Glauber dynamics of a lattice gas on the centred square lattice

Every site of the centred square lattice (each corner site has 4 axial bonds and 4 diagonal bonds; each centre site has 4 diagonal bonds) has a particle (●) or none (○). A configuration's weight has a factor 3 per axial bond with both ends occupied, 3/2 per diagonal bond with both ends occupied, 1/5 per particle on corner sites and 1/4 per particle on centre sites. At rate 1 each site is redrawn given the rest. Bound the generator's least nonzero decay rate Δ, for all large periodic systems whose sides are multiples of 6 cells.

All bounds and ranges are rounded outwards (lower limits down, upper ones up). The percentage width comes from the printed bounds.

Dobrushin's bound. A one-site difference between two coupled copies heals at rate 1. It spreads to a neighbour no faster than its influence, the total variation by which it changes that neighbour's law. So Δ ≥ 1 − Σ influence. Throughout, outside neighbours are treated as independent, even if shared or adjacent, which only adds cases. A site's law, as one neighbour (the partner) changes, with one row for each value of its odds:
other neighbours | odds ●:○ without the partner | P(●) if the partner is ●, ○ | influence (decimals rounded up)
corner site, axial bond (largest only):
axial ●○○, diagonal ●○○○ | 9:10 | 27/37, 9/19 | 180/703
axial ●○○, diagonal ○○○○ | 3:5 | 9/14, 3/8 | 15/56
axial ○○○, diagonal ●●●● | 81:80 | 243/323, 81/161 | 0.2493
axial ○○○, diagonal ●●●○ | 27:40 | 81/121, 27/67 | 2160/8107
axial ○○○, diagonal ●●○○ | 9:20 | 27/47, 9/29 | 360/1363
corner site, diagonal bond (largest only):
axial ●○○○, diagonal ●●○ | 27:20 | 81/121, 27/47 | 540/5687
axial ●○○○, diagonal ●○○ | 9:10 | 27/47, 9/19 | 90/893
axial ●○○○, diagonal ○○○ | 3:5 | 9/19, 3/8 | 15/152
axial ○○○○, diagonal ●●● | 27:40 | 81/161, 27/67 | 0.1002
axial ○○○○, diagonal ●●○ | 9:20 | 27/67, 9/29 | 180/1943
centre site, diagonal bond:
diagonal ●●● | 27:32 | 81/145, 27/59 | 864/8555
diagonal ●●○ | 9:16 | 27/59, 9/25 | 144/1475
diagonal ●○○ | 3:8 | 9/25, 3/11 | 24/275
diagonal ○○○ | 1:4 | 3/11, 1/5 | 4/55
With the largest influences rounded up, weighting corner and centre sites 3:1 multiplies each term by the neighbour's weight over the site's, and 1 − max(4·15/56 + (4/3)·0.101, 12·90/893) is about −0.21, so it fails.

Pairs. Minus the generator is a sum H of projectors hₓ = 1 − (conditional average over site x), which commute unless adjacent, so H² ≥ H + Σ{h,h′} over bonds. Also {h,h′} ≥ −c(th + h′/t) for any t > 0, with c the two sites' maximal correlation given the rest. The largest distinct values:
bond | their odds without each other | joint weights | c²
axial | 3:5, 3:5 | [[27,15], [15,25]] | 450²/(42·40·42·40) = 225/3136
axial | 3:5, 27:40 | [[243,120], [135,200]] | 32400²/(363·335·378·320) = 4050/56749
axial | 3:5, 9:20 | [[81,60], [45,100]] | 5400²/(141·145·126·160) = 675/9541
axial | 27:40, 27:40 | [[2187,1080], [1080,1600]] | 2332800²/(3267·2680·3267·2680) = 0.0710
diagonal | 9:10, 27:32 | [[729,576], [540,640]] | 155520²/(1305·1180·1269·1216) = 0.01018
diagonal | 9:10, 9:16 | [[243,288], [180,320]] | 25920²/(531·500·423·608) = 0.009839
diagonal | 3:5, 27:32 | [[243,192], [270,320]] | 25920²/(435·590·513·512) = 0.009966
diagonal | 27:40, 27:32 | [[2187,1728], [2160,2560]] | 1866240²/(3915·4720·4347·4288) = 0.01011
So c ≤ 15/56 on axial bonds and 0.1009 on diagonal bonds. Then weighting corner and centre sites 3:1 multiplies each term by the neighbour's weight over the site's, and 1 − max(4·15/56 + (4/3)·0.1009, 12·0.1009) is about −0.21, so it fails.

Clusters. A semidefinite program shares the products in H² among the bonds and the connected sets of k sites, so that each set's Σb{h,h′} + Σah is ≥ 0 for every boundary. Then Δ ≥ 1 − Σa, summed over the sets that contain a site.
k | shapes | boundary cases | Δ ≥ (each a constant) | Δ ≥ (each a depends on the neighbours) | unknowns in the latter | seconds
2 | 2 | 290 | fails (≈ −0.21) | 0.0791 | 88 | 0.2
3 | 5 | 5908 | fails (≈ −0.16) | 0.152 | 471 | 21
Without the positive products of non-neighbours, k = 3 gives 0.111.

Upper bound. Δ ≤ ⟨H²⟩/⟨H⟩ for any test function. Take Σεₓuₓ, with u = 1, 0 on ●, ○ and ε of one sign, of size 3:1 on corner and centre sites. With dₓ = hₓuₓ, the ratio is 1 + 2Σ_bonds Re(ε*ε′)⟨dd′⟩/Σ_sites |ε|²⟨d²⟩. Each average lies between its extremes over all boundary conditions of a surrounding patch:
patch | ⟨d²⟩ corner | ⟨d²⟩ centre | ⟨dd′⟩ axial | ⟨dd′⟩ diagonal | Δ ≤
14 sites (0.1 s) | 0.029 to 0.116 | 0.231 to 0.247 | −0.0286 to −0.0017 | −0.0104 to −0.003 | 0.897
20 sites (2 s) | 0.0311 to 0.0904 | 0.242 to 0.247 | −0.0124 to −0.0018 | −0.00836 to −0.00309 | 0.869
Per cell, the last is 1 + (−36·0.0018 − 24·0.00309)/(9·0.0904 + 0.247). So 0.152 ≤ Δ ≤ 0.869, a width of 83% of the upper bound.